Elementary eigenfunctions of LiH³⁺ at E = −1/2

An electron in ℝ³ has H = −½Δ − 3/r_A − 1/r_B in atomic units, with A and B fixed R apart. In ξ = (r_A+r_B)/R and η = (r_B−r_A)/R, some eigenfunctions are an exponential times a polynomial. At which distances does that happen for axial angular momentum 0 and energy −1/2? Which levels are these, and what bounds follow at other R?

Bounds are rounded outwards (lower ones down, upper ones up). Slacks come from the printed bounds.

Put p = (1/2)R and ψ = f(ξ)g(η). Then 2r_Ar_B(H + 1/2) acts on fg as X + Y, where
X = −(ξ²−1)∂² − 2ξ∂ + p²(ξ²−1) − 8pξ and Y = −(1−η²)∂² + 2η∂ + p²(1−η²) − 4pη,
the last coefficients being R times the charges' sum 4 and difference 2. A solution needs Xf = αf and Yg = −αg. With s = ξ − 1, X acts as follows on the powers of s that multiply e^(−ps):
1 → −6p − 6ps,
s → −2 + (−2p − 2)s − 4ps²,
s² → −8s + (2p − 6)s² − 2ps³,
s³ → −18s² + (6p − 12)s³.
So it keeps polynomials of degree 3. In w = −η − 1, −Y has the same form, and keeps those of degree 1:
1 → −2p − 2pw,
w → −2 + (2p − 2)w.

The leading minors of α minus the first tridiagonal matrix are
α + 6p,
α² + 8pα + 2α + 12p²,
α³ + 6pα² + 8α² − 4p²α + 12pα + 12α − 24p³ − 120p²,
α⁴ + 20α³ − 40p²α² + 108α² − 528p²α + 144α + 144p⁴ − 1440p².
The leading minors of α minus the second tridiagonal matrix are
α + 2p,
α² + 2α − 4p².
Eliminating α, the two determinants share a root, for p ≠ 0, exactly when 4p² − 3 = 0. That has one positive root. The zeros of f on ξ > 1 and of g on |η| < 1 then say which level it is, by Sturm's theorem, and it is named after its united-atom limit.

p ≈ 0.8660, R₀ in [1.732, 1.7321], α ≈ −3.00: f ≈ (ξ+0.72)(ξ−1.73)(ξ−4.18)e^(−pξ) has 2 nodes and g ≈ (η−0.58)e^(pη) has one node, so this is 4pσ.

By the virial theorem the product RE falls along a level as R grows. So (−1/2)R₀/R is a lower bound at every R < R₀, and an upper bound at every R > R₀. Here it is beside enclosures from long Laguerre and Legendre series with proved tails, the slack being its distance from their nearer end:
level | R | bound | enclosure | slack/(−E)
4pσ | 1.6 | E ≥ −0.5413 | [−0.5054, −0.5053] | 7.1%
4pσ | 1.8 | E ≤ −0.4811 | [−0.4973, −0.4972] | 3.2%